O(6) quantum rotors on the two-leg ladder

Each site of the infinite two-leg ladder has a unit vector n with 6 components, whose squared angular momentum L² has levels l(l + 4). A site has 2 leg bonds and 1 rung bond.
H = ½ Σ L_i² − 60 Σ_leg n_i·n_j − 15 Σ_rung n_i·n_j.
Bound the ground-state energy per site, e.

Bounds are rounded outwards (lower ones down, upper ones up). Gaps come from the printed bounds.

Write the coupling as −(135/2)n·γn, where the matrix γ has 4/9 on leg bonds and 1/9 on rung bonds. Then −1 ≤ γ ≤ 1, and dropping L² gives e ≥ −135/2. Next give each bond the share |γ_ij| of its ends' kinetic energy. Its ground state is rotation invariant, and there it is |γ_ij| times the pendulum L² − 135 cos θ, with cos θ = n_i·n_j, which is tridiagonal on the zonal harmonics C_l, since cos θ C_l = ((l + 4)C_(l+1) + l C_(l−1))/(2l + 4). Its off-diagonal entries are negative, so putting any positive numbers in place of the C_l bounds it by the least ratio of a row's value to its C_l. Successive ratios C_l/C_(l−1) = 0.726, 0.64, 0.565, 0.5, 0.444, 0.396, 0.357, 0.336, 0.409, 1, 1, … give at least −98.01. The shares add up to ½ per site, so e ≥ −49.005.

Completing a square gives L_i² ≥ div F_i − F_i² for any tangent field F_i. For a matrix B = b(γ), let F_i be the part of (Bn)_i tangent to the sphere, and s = n_i·(Bn)_i. Then L_i² ≥ 5(B_ii − s) + s² − (Bn)_i², and s² − 5s ≥ −25/4. What is left of H is a quadratic form in unit vectors, which its extreme eigenvalue bounds, so
e ≥ (5/2) tr b − 25/8 − ½ max(b² + 135γ),
with the trace taken per site and the maximum over −1 ≤ γ ≤ 1. Closed walks, with steps u = 4/9 and v = 1/9, give tr γ² = 2u² + v² = 11/27, tr γ⁴ = 6u⁴ + 12u²v² + v⁴ = 1729/6561 and tr γ⁶ = 20u⁶ + 90u⁴v² + 30u²v⁴ + v⁶ ≈ 0.198, while tr γ = tr γ³ = tr γ⁵ = 0.
b = 8.91 − 7.57γ has tr b = 8.91 and b² + 135γ = 79.3881 + 0.1026γ + 57.3049γ² ≤ 136.796, so e ≥ −49.248.
b = 11.31 − 7.39γ − 3.08γ² has tr b ≈ 10.05519 and b² + 135γ = 127.9161 − 32.1618γ − 15.0575γ² + 45.5224γ³ + 9.4864γ⁴ ≤ 135.706, so e ≥ −45.841.
b = 11.63 − 5.8γ − 3.12γ² − 2.13γ³ has tr b ≈ 10.35889 and b² + 135γ = 135.2569 + 0.092γ − 38.9312γ² − 13.3518γ³ + 34.4424γ⁴ + 13.2912γ⁵ + 4.5369γ⁶ ≤ 135.337, so e ≥ −44.897.
The spherical model's b = √(135 − 135γ) has tr b ≥ 10.7562 by Gauss quadrature, so e ≥ −43.735, which is the spin-wave energy less 25/8, but for rounding and the error of that quadrature.

From above, independent rotors with |ψ|² = exp(κ cos θ) have ⟨cos θ⟩ = m(κ) = I₃(κ)/I₂(κ) and energy (5/8)κm − (135/2)m². At κ = 21, m = 0.88541 and e ≤ −41.295. If |ψ|² is the distribution of the directions of correlated Gaussian vectors, the bound is only −39.782.

The table collects the lower bounds, by the degree of b. Gaps to −41.295 are relative to the best trial state's zero-point energy, −41.295 + 135/2 = 26.205.
method | e ≥ | gap | seconds
single bonds | −49.005 | 29% | –
degree 1 | −49.248 | 30% | 0.007
degree 2 | −45.841 | 17% | 0.007
degree 3 | −44.897 | 14% | 0.01
degree 5 | −44.132 | 11% | 0.02
degree 8 | −43.880 | 9.9% | 0.09
square root | −43.735 | 9.3% | 0.1
So −43.735 ≤ e ≤ −41.295. Second-order perturbation theory gives −(3600 + 1/2 × 225)/30 ≈ −123.750, below the proved floor. Spin waves give −135/2 + 5/2 × 10.757 ≈ −40.61, above a trial state.

With N components, the coupling scaled as N(N − 1), and the better lower bound's gap relative to the size of the upper bound:
N | factor | e ≥ (bonds) | e ≥ (square root) | e ≤ | state | gap
2 | 1/15 | −3.474 | −3.237 | −3.061 | product | 5.7%
3 | 0.2 | −10.09 | −9.19 | −8.68 | product | 5.9%
5 | 2/3 | −32.86 | −29.44 | −27.79 | product | 5.9%
9 | 2.4 | −116.66 | −103.35 | −97.55 | product | 5.9%
16 | 8 | −385.65 | −339.96 | −328.77 | Gaussian | 3.4%
32 | 496/15 | −1587.30 | −1393.42 | −1370.57 | Gaussian | 1.7%